Bottom of the lowest band, from local energies, in a rectangular lattice with plane group p2mm

A particle in the infinite continuum has H = −∇² + V, where

V = 0.6 C₁ + 0.6 C₂ − 0.3 C₃
C₁ = cos y
C₂ = cos x cos y
C₃ = cos 2x

The coordinates are the phases bᵢ·r of the cell's reciprocal basis, so ∇² = ∂x² + 1.5∂y², with energies in units of ħ²b₁²/2m. Reciprocal vectors G = (h, j) have integer entries, and |G|² = h² + 1.5j². Bound the least energy E₀, which is measured from V's mean.

Bounds are rounded outwards (lower ones down, upper ones up). Percentages come from the printed numbers.

Term by term, V ≥ v = −(0.6×1 + 0.6×1 + 0.3×1) = −1.5. To improve on E₀ ≥ −1.5, write H = (∇ + ∇S)†·(∇ + ∇S) + ε, with S real and periodic. Here ε = V + ∇²S − |∇S|² is the local energy of exp(−S). The first term is nonnegative and annihilates exp(−S), so min ε ≤ E₀ ≤ max ε (Barta).

Build S from C₁, C₂ and C₃. Each symmetrized wave C below has −∇²C = tC, so its coefficient in ∇Cᵢ·∇Cⱼ is that in CᵢCⱼ times (tᵢ + tⱼ − t)/2.

wave | t | size at most
C₁ | 1.5 | 1
C₂ | 2.5 | 1
C₃ | 4 | 1
C₄ = cos x | 1 | 1
C₅ = cos 2x cos y | 5.5 | 1
C₆ = cos 2y | 6 | 1
C₇ = cos x cos 2y | 7 | 1
C₈ = cos 2x cos 2y | 10 | 1
C₉ = cos 3x cos y | 10.5 | 1
C₁₀ = cos 4x | 16 | 1

C₁² = 1/2 + (1/2) C₆, so |∇C₁|² = 3/4 − (3/4) C₆
C₁C₂ = (1/2) C₄ + (1/2) C₇, so ∇C₁·∇C₂ = (3/4) C₄ − (3/4) C₇
C₁C₃ = C₅, so ∇C₁·∇C₃ = 0
C₂² = 1/4 + (1/4) C₃ + (1/4) C₆ + (1/4) C₈, so |∇C₂|² = 5/8 + (1/8) C₃ − (1/8) C₆ − (5/8) C₈
C₂C₃ = (1/2) C₂ + (1/2) C₉, so ∇C₂·∇C₃ = C₂ − C₉
C₃² = 1/2 + (1/2) C₁₀, so |∇C₃|² = 2 − 2 C₁₀

For S = s₁C₁ + s₂C₂ + s₃C₃, ε has mean −0.75 s₁² − 0.625 s₂² − 2 s₃², and its terms include C₁ times 0.6 − 1.5 s₁, C₂ times 0.6 − 2.5 s₂ − 2 s₂s₃ and C₃ times −0.3 − 4 s₃ − 0.125 s₂².

The coefficients 0.4, 0.24 and −0.075 would make ∇²S cancel V. Tuned for a term-by-term estimate, S = 0.25 C₁ + 0.25 C₂ − 0.077 C₃ gives
ε = −0.0977955 + 0.225 C₁ + 0.0135 C₂ + 0.0001875 C₃ − 0.09375 C₄ + 0.0546875 C₆ + 0.09375 C₇ + 0.0390625 C₈ − 0.0385 C₉ + 0.011858 C₁₀.
The waves add up to at most 0.5703 in size, so E₀ ≥ −0.669.

Tuned for the true minimum, S = 0.24 C₁ + 0.25 C₂ − 0.081 C₃ gives
ε = −0.0953845 + 0.24 C₁ + 0.0155 C₂ + 0.0161875 C₃ − 0.09 C₄ + 0.0510125 C₆ + 0.09 C₇ + 0.0390625 C₈ − 0.0405 C₉ + 0.013122 C₁₀.
At (0, π/2), ε ≈ −0.336, and subdivision proves −0.375 ≤ ε ≤ 0.29 everywhere.

Since min ε is concave in S, it can be maximized numerically, and then proved by subdivision. The listed waves join S in order of their terms' sizes in the last ε above. The shortfall is measured from the upper end of −0.180843 ≤ E₀ ≤ −0.180842, which Ritz's method and a Schur complement give in 494 fully symmetric functions (the ground state is positive, so it has that symmetry).

waves in S | rounded coefficients of C₁, C₂, C₃ | E₀ ≥ | relative shortfall | time
C₁, C₂ and C₃ | 0.23, 0.26, −0.080 | −0.374 | 107% | 28 ms
+ C₄, C₇ | 0.34, 0.23, −0.071 | −0.277 | 53% | 31 ms
+ C₆, C₈, C₉ | 0.35, 0.23, −0.065 | −0.221 | 22% | 51 ms
+ C₅, C₁₀ | 0.37, 0.20, −0.073 | −0.218 | 21% | 46 ms
+ 10 more from the previous row's ε | 0.40, 0.23, −0.072 | −0.1834 | 1.4% | 0.1 s
+ 20 more from the previous row's ε | 0.40, 0.24, −0.072 | −0.18096 | 0.065% | 0.6 s

The dual of the first row minimizes the energy over densities subject only to the uncertainty relation ⟨−∇²⟩ ≥ (9/16) ⟨C₁⟩²/⟨3/4 − (3/4) C₆⟩ and those for other mixtures of C₁, C₂ and C₃. These means are uncertified:

mean of | relaxed density | ground state
C₁ | −0.56 | −0.40
C₂ | −0.38 | −0.19
C₃ | 0.20 | 0.11
−∇² | 0.25 | 0.20

Second-order perturbation theory gives −0.6²×(1/2)/1.5 − 0.6²×(1/4)/2.5 − 0.3²×(1/2)/4 ≈ −0.1673, which is provably too high, by about 7.5% of |E₀|.